How strongly can an electron–hole liquid bind?

Electrons of charge −1 and principal masses 1, 1 and 20 neutralize holes of charge 1 and mass 0.5, in three dimensions, with Coulomb forces, in Hartree units. Both are fermions, whose numbers of flavours (spins and valleys, electrons first) are (1, 8), (4, 1), (4, 2), (8, 4) or (12, 1). We bound e, the least energy per hole over all numbers of particles.

The ratios of lower to upper bounds come from the printed numbers, and are rounded up.

Freeze one species, and let the other, with ν flavours and density ρ, move among them. By the Lieb–Thirring inequality its kinetic energy is at least K∫ρ^(5/3), with K = 0.3(6π²/(1.456ν))^(2/3)/m, where the geometric mean mass m is 2.715 for electrons and 0.5 for holes. Each step is rounded to the safe side.

Baxter's inequality bounds the whole Coulomb energy by −pΣ1/Dᵢ, Dᵢ being a moving particle's distance to the nearest frozen one, and p = 3. Add and subtract μ for each moving particle. Minimizing over ρ, the well (p/r − μ)₊ around each frozen particle costs at most w/√μ, with w = (π²/2)(0.6/K)^(3/2)p³. So e ≥ −μ − w/√μ.

Flavours | (1, 8) | (4, 1) | (4, 2) | (8, 4) | (12, 1)
electrons move: K | 1.306 | 0.5186 | 0.5186 | 0.3267 | 0.2493
w | 41.50 | 165.9 | 165.9 | 331.7 | 497.5
best μ | 7.55 | 19.0 | 19.0 | 30.2 | 39.6
e ≥ | −22.7 | −57.1 | −57.1 | −90.6 | −119
holes move: K | 1.773 | 7.095 | 4.470 | 2.816 | 7.095
w | 26.23 | 3.277 | 6.553 | 13.11 | 3.277
best μ | 5.56 | 1.39 | 2.21 | 3.50 | 1.39
e ≥ | −16.7 | −4.17 | −6.62 | −10.6 | −4.17

Thomas–Fermi theory keeps the screening. By Teller's theorem its molecules lie above their separate atoms. For an atom of charge z, any screened potential zχ(br)/r with χ(0) = 1 gives E ≥ −1.6π(0.6/K)^(3/2)z^(5/2)I/√b − z²bJ/2, with I = ∫χ^(5/2)dy/√y and J = ∫χ′²dy. The best b turns that into −cz^(7/3)/K.

χ(y) | I, a Beta function | J | c ≤
(1 − y)², cut at 1 | B(1/2, 6) = 0.7388 | 4/3 | 2.376
(1 − y)⁴, cut at 1 | B(1/2, 11) = 0.5405 | 16/7 | 2.309
(1 + y)^(−4) | B(1/2, 19/2) = 0.5827 | 16/9 | 2.232
(1 + y)^(−11/2) | B(1/2, 53/4) = 0.4915 | 121/48 | 2.239

By the Lieb–Oxford inequality, exchange and correlation gain at most 1.64∫ρ^(4/3). A share x of the kinetic energy caps that at 1.64²/(4xK) for each moving particle. So e ≥ −a/(1 − x) − s/x, which at best is −(√a + √s)², with the atoms' a = 2.232/K and s = 0.6724/K. Finally, split H = (T₁ + θV) + (T₂ + (1 − θ)V) to use both kinetic energies. Bounds −A and −B go with the coupling's square, so e ≥ −θ²A − (1 − θ)²B, or −AB/(A + B) at best.

Flavours | (1, 8) | (4, 1) | (4, 2) | (8, 4) | (12, 1)
electrons move: a | 1.710 | 4.304 | 4.304 | 6.832 | 8.954
s | 0.5149 | 1.297 | 1.297 | 2.059 | 2.698
e ≥ | −4.11 | −10.4 | −10.4 | −16.4 | −21.5
holes move: a | 1.259 | 0.3146 | 0.4994 | 0.7927 | 0.3146
s | 0.3793 | 0.09478 | 0.1505 | 0.2388 | 0.09478
e ≥ | −3.03 | −0.755 | −1.20 | −1.91 | −0.755
electrons' θ, by Teller | 0.42 | 0.068 | 0.10 | 0.10 | 0.034
e ≥, both, by Baxter | −9.63 | −3.89 | −5.94 | −9.49 | −4.03
e ≥, both, by Teller | −1.75 | −0.704 | −1.08 | −1.72 | −0.730

From above, distant excitons with a spherical 1s orbital and the direction-averaged reduced mass 60/161 give e ≤ −0.1863. Fermi seas at hole density n give tn^(2/3) − un^(1/3), or −u²/(4t) at best.

Flavours | (1, 8) | (4, 1) | (4, 2) | (8, 4) | (12, 1)
t, kinetic | 3.959 | 9.782 | 6.409 | 4.038 | 9.436
u, exchange | 1.244 | 1.421 | 1.229 | 0.9759 | 1.271
e ≤, seas | −0.0977 | −0.0516 | −0.0589 | −0.0589 | −0.0427
best lower/best upper | 9.40 | 3.78 | 5.80 | 9.24 | 3.92

So the matter is stable, and its binding is known to within a factor that runs from 3.78 to 9.40.